Bound states of a network with nine attractive vertices and four leads

The wires are AB, AC, AD, BE, CL, DE, DF, FG, FI, GH, HJ, IK, JL of length 1. Half-infinite leads start at A, H, K and L. A continuous ψ has the energy ∫ψ′² + Σαψ(vertex)², with α = −3/2 at B, D and G; α = −1 at I and K; α = −1/2 at C, E, H and J; α = 0 at A, F and L. Count the levels λ = −κ² below the continuum, and bound them.

Bounds on λ and κ are rounded outwards (lower ones down, upper ones up), and for the supersolution κ coth κℓ is rounded down and κ/sinh κℓ up. Percentages and factors come from the printed bounds, and are rounded up.

For given vertex values, named after the vertices, the least energy is approached with ψ linear on the wires and nearly constant on the leads:

3A² + B²/2 + 3C²/2 + 3D²/2 + 3E²/2 + 3F² + G²/2 + 3H²/2 + I² + 3J²/2 + 2L² − 2AB − 2AC − 2AD − 2BE − 2CL − 2DE − 2DF − 2FG − 2FI − 2GH − 2HJ − 2IK − 2JL
= (1/2)(B − 2A − 2E)² + (3/2)(C − 2A/3 − 2L/3)² − (1/2)(E + 4A + 2D)² + (25/3)(A + 9D/25 − 2L/25)² + (121/50)(D − 50F/121 + 12L/121)² + (1/2)(G − 2F − 2H)² − (1/2)(H + 4F + 2J)² + (I − F − K)² − (K + F)² + (1039/121)(F + 484J/1039 + 12L/1039)² + (3401/2078)(J − 2174L/3401)² + (1994/3401)L².

With three negative squares, there are exactly three negative levels.

Cutting every wire at its midpoint lowers all levels, and forcing ψ = 0 at a vertex's neighbours raises the lowest. Either way, each attractive vertex is left at the centre of a star, whose κ solves one equation.

vertex | cut star | pinned star
B, G | κ[2 tanh(κ/2)] = 3/2, κ ≤ 1.307 | unbound: Σ1/ℓ = 2 ≥ 3/2
C, E, J | κ[2 tanh(κ/2)] = 1/2, κ ≤ 0.723 | unbound: Σ1/ℓ = 2 ≥ 1/2
D | κ[3 tanh(κ/2)] = 3/2, κ ≤ 1.044 | unbound: Σ1/ℓ = 3 ≥ 3/2
H | κ[1 + 2 tanh(κ/2)] = 1/2, κ ≤ 0.367 | unbound: Σ1/ℓ = 2 ≥ 1/2
I | κ[2 tanh(κ/2)] = 1, κ ≤ 1.044 | unbound: Σ1/ℓ = 2 ≥ 1
K | κ[1 + tanh(κ/2)] = 1, κ ≤ 0.739 | unbound: Σ1/ℓ = 1 ≥ 1

So λ₁ ≥ −1.71. No pinned star binds, though the network does.

For given vertex values, the least energy plus κ²∫ψ² is a quadratic form. Its matrix Q has the diagonal α + κ×(leads) + Σκ coth κℓ and the off-diagonals −κ/sinh κℓ. At κ = 0.86, (κ coth κℓ, κ/sinh κℓ) is (1.235, 0.887) for ℓ = 1. Rounded down and applied to (20, 56, 12, 34, 41, 23, 34, 14, 28, 10, 23, 6), Q gives

A: 4.565×20 − 0.887×(56 + 12 + 34) = 0.826
B: 0.970×56 − 0.887×(20 + 41) = 0.213
C: 1.970×12 − 0.887×(20 + 6) = 0.578
D: 2.205×34 − 0.887×(20 + 41 + 23) = 0.462
E: 1.970×41 − 0.887×(56 + 34) = 0.94
F: 3.705×23 − 0.887×(34 + 34 + 28) = 0.063
G: 0.970×34 − 0.887×(23 + 14) = 0.161
H: 2.830×14 − 0.887×(34 + 10) = 0.592
I: 1.470×28 − 0.887×(23 + 23) = 0.358
J: 1.970×10 − 0.887×(14 + 6) = 1.96
K: 1.095×23 − 0.887×28 = 0.349
L: 3.330×6 − 0.887×(12 + 10) = 0.466

Such a positive vector with no negative row (a supersolution) makes Q positive semidefinite, so λ₁ ≥ −0.7396. In general Q has one negative pivot for each level below −κ². Take the pivots from A to L.

At κ = 0.851 they are 4.54, 0.787, 1.75, 1.95, 0.306, 2.45, 0.639, 1.58, 0.850, 1.38, 0.102, 0.083, and at 0.85 the negative one is L's −0.62, so −0.7243 ≤ λ₁ ≤ −0.7225.
At κ = 0.726 they are 4.24, 0.641, 1.58, 1.71, −0.438, 4.05, 0.632, 1.23, 0.989, 1.11, 0.0061, 1.89, and at 0.725 the negative ones are E's −0.44 and K's −0.00058, so −0.5271 ≤ λ₂ ≤ −0.5256.
At κ = 0.55 they are 3.85, 0.462, 1.34, 1.35, −2.25, 3.17, 0.412, 0.051, −7.84, 3.32, 0.089, 0.041, and at 0.549 the negative ones are E's −2.3, I's −9.5 and L's −0.056, so −0.3025 ≤ λ₃ ≤ −0.3014.

Against those upper bounds, κ² of the deepest cut stars overstates the binding energies by at most a factor of 2.4, a factor of 3.3 and a factor of 3.7, and the supersolution, with κ set just above the numerical ground state's, overstates the first by at most 2.4%.